Where Temple's bound loses for ¹A₁, ³B₂ and ¹B₂ in He₂H³⁺ (isosceles triangle with apex angle 120°, R = 0.8 bohr)

Two electrons move in the continuum around fixed nuclei: He(1) and He(2) are each a distance R from H, at an angle of 120°, where R = 0.8. In atomic units Ĥ = h₁ + h₂ + 1/r₁₂, with h = −∇²/2 − 2/r_He(1) − 1/r_H − 2/r_He(2). Energies omit the nuclear repulsion, 2·2/0.8 + 4/1.3856 ≈ 7.887. The point group is C2v, with He(1) at (0, 0.69, −0.08), H at (0, 0, 0.32) and He(2) at (0, −0.69, −0.08). In each of the sectors ¹A₁ (totally symmetric), ³B₂ (transforming like y) and ¹B₂, the levels are E₀ ≤ E₁ ≤ …, with each multiplet counted once. How is a trial function's residual spread over kinetic energy, and what does weighting it gain?

Bounds are rounded outwards (lower ones and ρ down, upper ones up), and gaps and percentages come from the printed numbers. Gaps, w and w·m are rounded up, and shares of ‖r‖² down.

Certified lower bounds on the levels of h include −5.248 (1a₁), −3.843 (1b₂), −2.494 (2a₁), −1.485 (2b₂) and −1.427 (3b₂). Their sums bound the levels of Ĥ, as the repulsion is positive. Bazley's projection, 1/r₁₂ ≥ (Q r₁₂ Q)⁻¹ with Q spanned by the pairs of 36 orbitals, restores part of it:

sector | some low configurations without repulsion | Bazley's E₀ ≥ | Bazley's E₁ ≥
¹A₁ | (1a₁)² −10.496, 1a₁ 2a₁ −7.742, (1b₂)² −7.686 | −9.394 | −6.937
³B₂ | 1a₁ 1b₂ −9.091, 1a₁ 2b₂ −6.733, 1a₁ 3b₂ −6.675 | −8.353 | −6.298
¹B₂ | 1a₁ 1b₂ −9.091, 1a₁ 2b₂ −6.733, 1a₁ 3b₂ −6.675 | −7.877 | −6.270

For a normalized ψ of K symmetrized correlated Gaussians, λ = ⟨Ĥ⟩ is an upper bound and r = (Ĥ − λ)ψ is the residual. If λ < ρ ≤ E₁, then (Ĥ − E₀)(Ĥ − ρ) ≥ 0, which gives Temple's E₀ ≥ λ − ‖r‖²/(ρ − λ). Even with half its kinetic energy, h is certified to stay above −7.2. So with T the electrons' kinetic energy and any s > 0, Ĥ + c ≥ (T + s)/2 for c = 14.4 + s/2. Dividing the product by Ĥ + c discounts the residual's short wavelengths, and gives the weighted bound E₀ ≥ λ − μ(ρ + c)/(ρ − λ) for a certified μ ≥ 2⟨r|(T + s)⁻¹|r⟩. Both norms are rounded up far enough to cover the rounding of λ.

Both norms come from m(t) = ⟨r|exp(−tT)|r⟩, in which kinetic energies above about 1/t are damped: ‖r‖² = m(0), and μ must be at least 2∫exp(−st)m(t)dt over t > 0. That integrand is convex, so trapezoids overestimate it, and any μ ≥ Σ w·m will do. The weight w is exp(−st) times the lengths of the intervals beside t, with 2/s for the unbounded one. Each sector's first table has m for several bases, and that sum for the largest, all rounded up. Its second compares some smaller bases' gaps with their error, estimated by the height δ of their λ above the best one.

¹A₁ has ρ = −6.937, s = 2 and c = 15.4:

t | m, K = 16 | m, K = 64 | m, K = 256 | w | w·m
0 | 2.42 | 0.436 | 0.0749 | 1.00×10⁻⁶ | 7.49×10⁻⁸
1×10⁻⁶ | not computed | not computed | 0.00469 | 5.00×10⁻⁶ | 2.35×10⁻⁸
5×10⁻⁶ | not computed | not computed | 0.00124 | 1.90×10⁻⁵ | 2.36×10⁻⁸
2×10⁻⁵ | not computed | 0.0645 | 0.000502 | 9.50×10⁻⁵ | 4.77×10⁻⁸
0.0001 | not computed | 0.0222 | 0.000203 | 0.000480 | 9.75×10⁻⁸
0.0005 | 0.411 | 0.00675 | 8.50×10⁻⁵ | 0.00190 | 1.62×10⁻⁷
0.002 | 0.161 | 0.00243 | 3.64×10⁻⁵ | 0.00947 | 3.45×10⁻⁷
0.01 | 0.0455 | 0.000613 | 1.02×10⁻⁵ | 0.0471 | 4.81×10⁻⁷
0.05 | 0.00842 | 0.000101 | 1.62×10⁻⁶ | 0.172 | 2.79×10⁻⁷
0.2 | 0.00138 | 1.16×10⁻⁵ | 1.67×10⁻⁷ | 0.637 | 1.07×10⁻⁷
1 | 0.000136 | 6.69×10⁻⁷ | 6.64×10⁻⁹ | 0.244 | 1.63×10⁻⁹

The sum is at most 1.65×10⁻⁶. With μ = 1.65×10⁻⁶ and λ = −9.33866593 the gap is 1.65×10⁻⁶·8.463/2.40166593 ≤ 0.00000582, against Temple's 0.0749/2.40166593 ≤ 0.0312. So E₀ ∈ [−9.33867175, −9.33866593].

K | λ | δ | ‖r‖² | μ | Temple gap/δ | weighted gap/δ
4 | −9.281 | 0.0577 | 6.51 | 0.122 | 48 | 7.6
8 | −9.322 | 0.0167 | 3.60 | 0.0383 | 90 | 8.1
16 | −9.3357 | 0.00297 | 2.42 | 0.00805 | 340 | 9.6
32 | −9.33826 | 0.000406 | 0.910 | 0.00110 | 933 | 9.5
64 | −9.338625 | 4.09×10⁻⁵ | 0.436 | 0.000116 | 4439 | 10

³B₂ has ρ = −6.298, s = 5 and c = 16.9:

t | m, K = 16 | m, K = 64 | m, K = 256 | w | w·m
0 | 2.30 | 0.402 | 0.0761 | 1.00×10⁻⁶ | 7.61×10⁻⁸
1×10⁻⁶ | not computed | not computed | 0.00301 | 5.00×10⁻⁶ | 1.51×10⁻⁸
5×10⁻⁶ | not computed | not computed | 0.000860 | 1.90×10⁻⁵ | 1.64×10⁻⁸
2×10⁻⁵ | not computed | 0.0477 | 0.000359 | 9.50×10⁻⁵ | 3.42×10⁻⁸
0.0001 | 0.764 | 0.0159 | 0.000158 | 0.000480 | 7.59×10⁻⁸
0.0005 | 0.311 | 0.00362 | 6.81×10⁻⁵ | 0.00190 | 1.30×10⁻⁷
0.002 | 0.142 | 0.00136 | 3.09×10⁻⁵ | 0.00941 | 2.91×10⁻⁷
0.01 | 0.0325 | 0.000401 | 8.73×10⁻⁶ | 0.0457 | 3.99×10⁻⁷
0.05 | 0.00600 | 6.72×10⁻⁵ | 1.26×10⁻⁶ | 0.148 | 1.87×10⁻⁷
0.2 | 0.000894 | 7.33×10⁻⁶ | 1.25×10⁻⁷ | 0.203 | 2.54×10⁻⁸

The sum is at most 1.26×10⁻⁶. With μ = 1.26×10⁻⁶ and λ = −8.33843598 the gap is 1.26×10⁻⁶·10.602/2.04043598 ≤ 0.00000655, against Temple's 0.0761/2.04043598 ≤ 0.0373. So E₀ ∈ [−8.33844253, −8.33843598].

K | λ | δ | ‖r‖² | μ | Temple gap/δ | weighted gap/δ
4 | −8.294 | 0.0444 | 7.34 | 0.0778 | 83 | 9.3
8 | −8.325 | 0.0134 | 3.94 | 0.0258 | 145 | 10
16 | −8.3361 | 0.00234 | 2.30 | 0.00509 | 482 | 11
32 | −8.33813 | 0.000306 | 0.977 | 0.000739 | 1565 | 13
64 | −8.338409 | 2.70×10⁻⁵ | 0.402 | 6.99×10⁻⁵ | 7297 | 13

¹B₂ has ρ = −6.27, s = 5 and c = 16.9:

t | m, K = 16 | m, K = 64 | m, K = 256 | w | w·m
0 | 2.77 | 0.527 | 0.0889 | 1.00×10⁻⁶ | 8.89×10⁻⁸
1×10⁻⁶ | not computed | not computed | 0.0110 | 5.00×10⁻⁶ | 5.50×10⁻⁸
5×10⁻⁶ | not computed | not computed | 0.00339 | 1.90×10⁻⁵ | 6.45×10⁻⁸
2×10⁻⁵ | not computed | 0.0925 | 0.00124 | 9.50×10⁻⁵ | 1.18×10⁻⁷
0.0001 | not computed | 0.0303 | 0.000430 | 0.000480 | 2.07×10⁻⁷
0.0005 | 0.587 | 0.00925 | 0.000165 | 0.00190 | 3.14×10⁻⁷
0.002 | 0.240 | 0.00354 | 6.24×10⁻⁵ | 0.00941 | 5.88×10⁻⁷
0.01 | 0.0626 | 0.00105 | 1.54×10⁻⁵ | 0.0457 | 7.04×10⁻⁷
0.05 | 0.0108 | 0.000170 | 2.25×10⁻⁶ | 0.148 | 3.33×10⁻⁷
0.2 | 0.00180 | 1.96×10⁻⁵ | 2.63×10⁻⁷ | 0.203 | 5.34×10⁻⁸

The sum is at most 2.53×10⁻⁶. With μ = 2.53×10⁻⁶ and λ = −7.7845593 the gap is 2.53×10⁻⁶·10.63/1.5145593 ≤ 0.0000178, against Temple's 0.0889/1.5145593 ≤ 0.0587. So E₀ ∈ [−7.7845771, −7.7845593].

K | λ | δ | ‖r‖² | μ | Temple gap/δ | weighted gap/δ
1 | −7.310 | 0.475 | 11.6 | 0.629 | 23 | 14
2 | −7.618 | 0.167 | 9.96 | 0.269 | 44 | 13
4 | −7.723 | 0.0616 | 6.86 | 0.106 | 77 | 13
8 | −7.763 | 0.0216 | 4.73 | 0.0413 | 147 | 14
16 | −7.7803 | 0.00426 | 2.77 | 0.00962 | 431 | 16

At most 2.72 m(t) of ‖r‖² can lie at kinetic energies T < 1/t, so the rest lies higher. That share is shown for the largest basis, using a lower bound on its ‖r‖². The table also gives the factors by which the error and the two norms fall as K grows, and the enclosure's width relative to the ionization energy (the ion's ground energy, from a separate trial function, less this level's upper bound: −5.245 + 9.338 = 4.093 for ¹A₁, −5.245 + 8.338 = 3.093 for ³B₂, −5.245 + 7.784 = 2.539 for ¹B₂).

sector | share of ‖r‖² | K | δ falls by | μ by | ‖r‖² by | width | seconds for the largest basis
¹A₁ | 1 − 2.72·0.00469/0.0746 ≥ 82% at T > 1000000 | 16 → 64 | 73 | 69 | 5.6 | 0.00014% | 92
³B₂ | 1 − 2.72·0.00301/0.0760 ≥ 89% at T > 1000000 | 16 → 64 | 87 | 73 | 5.7 | 0.00021% | 93
¹B₂ | 1 − 2.72·0.00339/0.0888 ≥ 89% at T > 200000 | 4 → 16 | 14 | 11 | 2.5 | 0.00070% | 88